Energy bounds for the spin-½ XXZ chain with bonds from the substitution A → AB, B → BBA

An infinite chain has spins Sₙ of length ½ (ħ = 1). A bond of type A adds SˣₙSˣₙ₊₁ + SʸₙSʸₙ₊₁ + 0.5 SᶻₙSᶻₙ₊₁ to H, and one of type B adds −2 (SˣₙSˣₙ₊₁ + SʸₙSʸₙ₊₁) − SᶻₙSᶻₙ₊₁. The letters are those of the infinite word that A → AB, B → BBA generates. Bound the ground-state energy per site, e.

Bounds are rounded outwards (lower ones down, upper ones up). Gaps come from the printed bounds.

The word begins ABBBABBABBAABBBABBAABBBA. The letter counts transform by [[1, 1], [1, 2]], with leading eigenvalue (3 + √5)/2, so A and B have frequencies (3 − √5)/2 and (−1 + √5)/2. Counting longer words in the substituted ones gives theirs likewise. Share each term equally among the windows of three spins that hold it. H is the sum of the windows' operators, so e is at least the mean of their lowest levels.

bonds | frequency | operator | lowest level
AA | (5 − 2√5)/5 | 0.5 (Sˣ₁Sˣ₂ + Sʸ₁Sʸ₂) + 0.25 Sᶻ₁Sᶻ₂ + 0.5 (Sˣ₂Sˣ₃ + Sʸ₂Sʸ₃) + 0.25 Sᶻ₂Sᶻ₃ | −(1 + √33)/16 ≈ −0.42154
AB | (5 − √5)/10 | 0.5 (Sˣ₁Sˣ₂ + Sʸ₁Sʸ₂) + 0.25 Sᶻ₁Sᶻ₂ − (Sˣ₂Sˣ₃ + Sʸ₂Sʸ₃) − 0.5 Sᶻ₂Sᶻ₃ | −0.50052
BA | (5 − √5)/10 | −(Sˣ₁Sˣ₂ + Sʸ₁Sʸ₂) − 0.5 Sᶻ₁Sᶻ₂ + 0.5 (Sˣ₂Sˣ₃ + Sʸ₂Sʸ₃) + 0.25 Sᶻ₂Sᶻ₃ | −0.50052
BB | (−5 + 3√5)/5 | −(Sˣ₁Sˣ₂ + Sʸ₁Sʸ₂) − 0.5 Sᶻ₁Sᶻ₂ − (Sˣ₂Sˣ₃ + Sʸ₂Sʸ₃) − 0.5 Sᶻ₂Sᶻ₃ | (1 − √33)/8 ≈ −0.59307

So e ≥ −0.5239.

From above, cut the chain into blocks in symmetrized ground states, so that cut bonds average to zero. For example, open blocks have ground energies −0.625 for A, −0.750 for B, −1.492 for AAB, −1.500 for ABA, −1.656 for ABB, −1.639 for BAB and −1.820 for BBB. Optimized cuts give e ≤ −0.352 for blocks of up to 2 spins, −0.424 for 4, −0.437 for 6, −0.448 for 8, −0.455 for 10, −0.458 for 12 and −0.461 for 14. With up to six, the main blocks are BABBB (24% of the spins), ABBB (22%) and BBABB (21%). After 7 substitutions A and B become blocks of 610 and 987 spins that tile the chain with the frequencies of A and B. On them, matrix-product states of bond dimension 16 have energies of at most −290.72 and −470.76, so the mean energy over the mean length gives e ≤ −0.476.

In the optimized lower bounds below, each window may pass to the next any operator on their common spins, which can beat the shares printed above. A gap is the distance to −0.476, as a fraction of |e| ≈ 0.476.

spins | words | equal shares | gap | optimized | gap | time
3 | 4 | −0.5239 | 10% | −0.5239 | 10% | 0.1 s
4 | 7 | −0.544 | 14% | −0.522 | 9.7% | 0.3 s
5 | 10 | −0.507 | 6.5% | −0.497 | 4.4% | 0.9 s
6 | 14 | −0.515 | 8.2% | −0.496 | 4.2% | 3 s

Hence −0.496 ≤ e ≤ −0.476. The lower bound comes from the optimized windows of six spins in this table, by a separate certificate that is not printed.